29 particles with the Coulomb repulsion 1/r in a periodic 2D cell

29 identical classical particles lie in a periodic cell of area 29, which is a 1 : √3 rectangle. They and their images interact by v(r) = 1/r, in a uniform neutralizing background. Enclose e₀, the least value of the energy per particle e.

Bounds, including those on the frustration, are rounded outwards (lower ones down, upper ones up) after allowing for numerical error, which can move even a round value. Gaps come from the printed bounds.

The edges are 4.092, 7.087, and the wave exp(2πik·x) with indices (n₁ n₂) has k² = q/50.229, where q = 3n₁² + n₂². Take Ewald's split v = s + w with s = erfc(√π r)/r, and let a hat denote the Fourier transform. Then e = b + ½ Σ s(r) + ½ Σ m ŵ(k). The first sum is over a particle's partners and images, averaged over particles, and the second over k ≠ 0, with m = |Σ exp(2πik·x)|²/841. The constant is b = [−ŝ(0) − w(0)]/2 = −2. Both sums are nonnegative, so e₀ ≥ −2.0001.

A Bravais lattice fits if its reciprocal basis has integer indices with determinant ±29. The best found are:
basis | q | first three r (partners) | ½ Σ s | ½ Σ m ŵ | e, at most
(3 −5) (4 3) | 52, 57 | 1.017 (2), 1.065 (2), 1.155 (2) | 0.0210 | 0.0210 | −1.9580
(4 −1) (1 7) | 49, 52 | 0.988 (2), 1.017 (2), 1.346 (2) | 0.02472 | 0.02472 | −1.9505
(3 4) (2 −7) | 43, 61 | 0.925 (2), 1.102 (2), 1.293 (2) | 0.02821 | 0.02821 | −1.9435
(1 6) (4 −5) | 39, 73 | 0.881 (2), 1.206 (2), 1.23 (2) | 0.03463 | 0.03463 | −1.9307
None of 304 numerical descents beats the first.

Following Delsarte and Yudin, move a function g(x) = Σ g_k cos(2πk·x)/29 from the first sum to the second. Both stay nonnegative if g lies below s summed over images and g_k ≥ −ŵ(k), and the bound rises by [g₀ − g(0)]/2. Linear programs find g, and Taylor bounds on boxes prove the inequality. Gaps are relative to the 0.0420 between b and the upper bound. Unused waves have g_k = 0, so their ½ Σ m ŵ is dropped, which is listed for the best trial on the same scale. The relaxed (dual) optimum can give an unused wave an impossible m ≤ −0.002, and the first with k² < 5.5 is named.
q up to | waves | lower bound | gap | dropped | violated | seconds
16 | 32 | −1.9953 | 89% | 50% | m(1 4) = −0.31 | 0.2
31 | 60 | −1.9839 | 62% | 50% | m(0 6) = −0.36 | 0.4
52 | 102 | −1.9779 | 47% | 25% | m(5 0) = −0.17 | 0.6
112 | 212 | −1.9598 | 4.3% | under 0.1% | m(6 3) = −0.22 | 0.5
163 | 298 | −1.9592 | 2.9% | under 0.1% | m(0 13) = −0.12 | 0.98
252 | 464 | −1.9591 | 2.6% | under 0.1% | m(9 4) = −0.037 | 2.0
So −1.9591 ≤ e₀ ≤ −1.9580.

Some waves of the best certificate, with m averaged over those related by symmetry (uncertified; 0 means zero within the solvers' tolerance):
indices | number | q | k | ŵ | ŵ + g_k | m, relaxed | m, trial
(0 1) | 2 | 1 | 0.141 | 5.13 | 5.16 | 0 | 0
(1 0) | 2 | 3 | 0.244 | 2.21 | 2.24 | 0 | 0
(0 2) | 2 | 4 | 0.282 | 1.70 | 1.72 | 0 | 0
(2 5) | 4 | 37 | 0.858 | 0.0366 | 0.0156 | 0 | 0
(1 6) | 4 | 39 | 0.881 | 0.0309 | 0.0122 | 0 | 0
(3 4) | 4 | 43 | 0.925 | 0.0220 | 0.00475 | 0 | 0
(2 6) | 4 | 48 | 0.978 | 0.0146 | 0.00095 | 0 | 0
(4 0) | 2 | 48 | 0.978 | 0.0146 | 3.5×10⁻⁵ | 0 | 0
(0 7) | 2 | 49 | 0.988 | 0.0135 | 0 | 0.21 | 0
(4 1) | 4 | 49 | 0.988 | 0.0135 | 0 | 0.056 | 0
(1 7) | 4 | 52 | 1.017 | 0.0106 | 0 | 0.052 | 0
(3 5) | 4 | 52 | 1.017 | 0.0106 | 0 | 0.12 | 0.50
(4 2) | 4 | 52 | 1.017 | 0.0106 | 0 | 0.022 | 0
(4 3) | 4 | 57 | 1.065 | 0.00712 | 0 | 0.37 | 0.50
(2 7) | 4 | 61 | 1.102 | 0.00521 | 0 | 0.11 | 0
(3 6) | 4 | 63 | 1.120 | 0.00446 | 0 | 0.10 | 0
(0 8) | 2 | 64 | 1.129 | 0.00413 | 0 | 0.36 | 0
(4 4) | 4 | 64 | 1.129 | 0.00413 | 0 | 0.31 | 0
(1 8) | 4 | 67 | 1.155 | 0.00328 | 0 | 0.099 | 0.50
(4 5) | 4 | 73 | 1.206 | 0.00208 | 0.00054 | 0 | 0
(7 2) | 4 | 151 | 1.734 | 7.99×10⁻⁶ | 0.00011 | 0 | 0.50
Over all waves, and from unrounded values, the trial's ½ Σ (ŵ + g_k) m is 12% of the gap, with 11% from (7 2), and its pairs' s − g is the rest.

The infinite triangular crystal has e = −1.96052. This cell provably frustrates it, by between 0.0014 and 0.0026 per particle.